Width of the third band of the optical superlattice 12 cos 4x + 15 cos 6x

An atom on the infinite line has H = −d²/dx² + V with V = 12 cos 4x + 15 cos 6x, of period π, in recoil units. Bound the width of band 3, counting the lowest as 1.

Bounds are rounded outwards (lower ones down, upper ones up). Percentages, and bounds on the width for this V, come from the printed numbers.

V is even, so by Floquet theory gap n lies between the levels aₙ and bₙ that grow out of cos nx and sin nx. Band 3 runs from max(a₂, b₂) to min(a₃, b₃), and bounding all four as below shows that these are a₂ and b₃. Subdividing the period proves V ≥ v = −22.4, against −27 from the amplitudes alone.

a₂ is the second level among 1, cos 2x, cos 4x, …, where
V × 1 = 12 cos 4x + 15 cos 6x
V cos 2x = 6 cos 2x + 7.5 cos 4x + 6 cos 6x + 7.5 cos 8x
V cos 4x = 6 + 7.5 cos 2x + 6 cos 8x + 7.5 cos 10x
V cos 6x = 7.5 + 6 cos 2x + 6 cos 10x + 7.5 cos 12x
V cos 8x = 7.5 cos 2x + 6 cos 4x + 6 cos 12x + 7.5 cos 14x
Twice the mean of f(H − E)g, for f and g up to cos 8x, is the matrix

  [−2E, 0, 12, 15, 0]
  [0, 10 − E, 7.5, 6, 7.5]
  [12, 7.5, 16 − E, 0, 6]
  [15, 6, 0, 36 − E, 0]
  [0, 7.5, 6, 0, 64 − E]

At E = 6.66 its pivots in Gaussian elimination (exact in sign) are −13.3, 3.34, 3.31, 35.5 and −0.0354. As two are negative, min–max gives a₂ < 6.66. On the omitted waves H − E ≥ q² + v − E, where q ≥ 10 is the wave number. So the Schur complement is at least the matrix minus Σ uuᵀ/(q² + v − E), with u each wave's column of couplings. For the lower bound take E = 6.578:

omitted | u | denominator
cos 10x | (0, 0, 7.5, 6, 0) | 100 − 22.4 − 6.578 = 71.022
cos 12x | (0, 0, 0, 7.5, 6) | 144 − 22.4 − 6.578 = 115.022
cos 14x | (0, 0, 0, 0, 7.5) | 196 − 22.4 − 6.578 = 167.022

The entries that change are
(3, 3): 9.422 − 56.25/71.022 ≈ 8.6300
(3, 4): 0 − 45/71.022 ≈ −0.6336
(4, 4): 29.422 − 36/71.022 − 56.25/115.022 ≈ 28.4261
(4, 5): 0 − 45/115.022 ≈ −0.3912
(5, 5): 57.422 − 36/115.022 − 56.25/167.022 ≈ 56.7722

The pivots become −13.2, 3.42, 3.14, 35.0 and 0.110. As only one is negative, a₂ ≥ 6.578.

b₃ is the second level among sin x, sin 3x, sin 5x, …, where
V sin x = −6 sin 3x − 1.5 sin 5x + 7.5 sin 7x
V sin 3x = −6 sin x − 7.5 sin 3x + 6 sin 7x + 7.5 sin 9x
V sin 5x = −1.5 sin x + 6 sin 9x + 7.5 sin 11x
V sin 7x = 7.5 sin x + 6 sin 3x + 6 sin 11x + 7.5 sin 13x
V sin 9x = 7.5 sin 3x + 6 sin 5x + 6 sin 13x + 7.5 sin 15x
Up to sin 9x the matrix is

  [1 − E, −6, −1.5, 7.5, 0]
  [−6, 1.5 − E, 0, 6, 7.5]
  [−1.5, 0, 25 − E, 0, 6]
  [7.5, 6, 0, 49 − E, 0]
  [0, 7.5, 6, 0, 81 − E]

At E = 6.824 its pivots are −5.82, 0.857, 15.8, 48.3 and −0.105. As two are negative, b₃ < 6.824. For the lower bound take E = 6.821:

omitted | u | denominator
sin 11x | (0, 0, 7.5, 6, 0) | 121 − 22.4 − 6.821 = 91.779
sin 13x | (0, 0, 0, 7.5, 6) | 169 − 22.4 − 6.821 = 139.779
sin 15x | (0, 0, 0, 0, 7.5) | 225 − 22.4 − 6.821 = 195.779

The entries that change are
(3, 3): 18.179 − 56.25/91.779 ≈ 17.5661
(3, 4): 0 − 45/91.779 ≈ −0.4903
(4, 4): 42.179 − 36/91.779 − 56.25/139.779 ≈ 41.3843
(4, 5): 0 − 45/139.779 ≈ −0.3219
(5, 5): 74.179 − 36/139.779 − 56.25/195.779 ≈ 73.6341

The pivots become −5.82, 0.864, 15.2, 47.5 and 0.101. As only one is negative, b₃ ≥ 6.821.

So 0.161 ≤ b₃ − a₂ ≤ 0.246. With other numbers of waves in each sector:

waves | a₂ | b₃ | uncertainty/width | time
2 | [−7, 11] | [2.4, 7.3] | 1.0×10⁴% | 2 ms
3 | [6.27, 7.07] | [6.64, 7.20] | 609% | 2 ms
4 | [6.32, 7.05] | [6.67, 7.19] | 560% | 2 ms
5 | [6.578, 6.660] | [6.8214, 6.8235] | 38% | 2 ms
6 | [6.5975, 6.6040] | [6.8215, 6.8234] | 3.8% | 2 ms
7 | [6.5982, 6.5999] | [6.8216, 6.8230] | 1.4% | 2 ms
8 | [6.59843, 6.59866] | [6.8217573, 6.8217612] | 0.10% | 3 ms
9 | [6.598458, 6.598470] | [6.8217574, 6.8217602] | 0.0066% | 3 ms
10 | [6.59845903, 6.59845970] | [6.82175755, 6.82175830] | 0.00064% | 2 ms

The width therefore lies in [0.22329785, 0.22329927], about 4.5% of the free value 9 − 4.

A band's Wannier function is centred on x = 0 if its two edges have the same parity, and on π/2 otherwise (Kohn, Zak). Certified with up to 24 waves, and rounded outwards:

band | bottom | top | centre
1 | a₀ ≥ −7.258 | a₁ ≤ −7.171 | 0
2 | b₁ ≥ −6.791 | b₂ ≤ −6.689 | 0
3 | a₂ ≥ 6.598 | b₃ ≤ 6.822 | π/2
4 | a₃ ≥ 15.325 | b₄ ≤ 17.533 | π/2
5 | a₄ ≥ 19.593 | b₅ ≤ 23.849 | π/2

Changing one amplitude:

amplitude of cos 6x | width of band 3
−15 | [0.223, 0.224]
0 | [2.24, 2.25]
7.5 | [0.815, 0.816]
15 | [0.223, 0.224]
30 | [0.0121, 0.0122]
45 | [0.000793, 0.000794]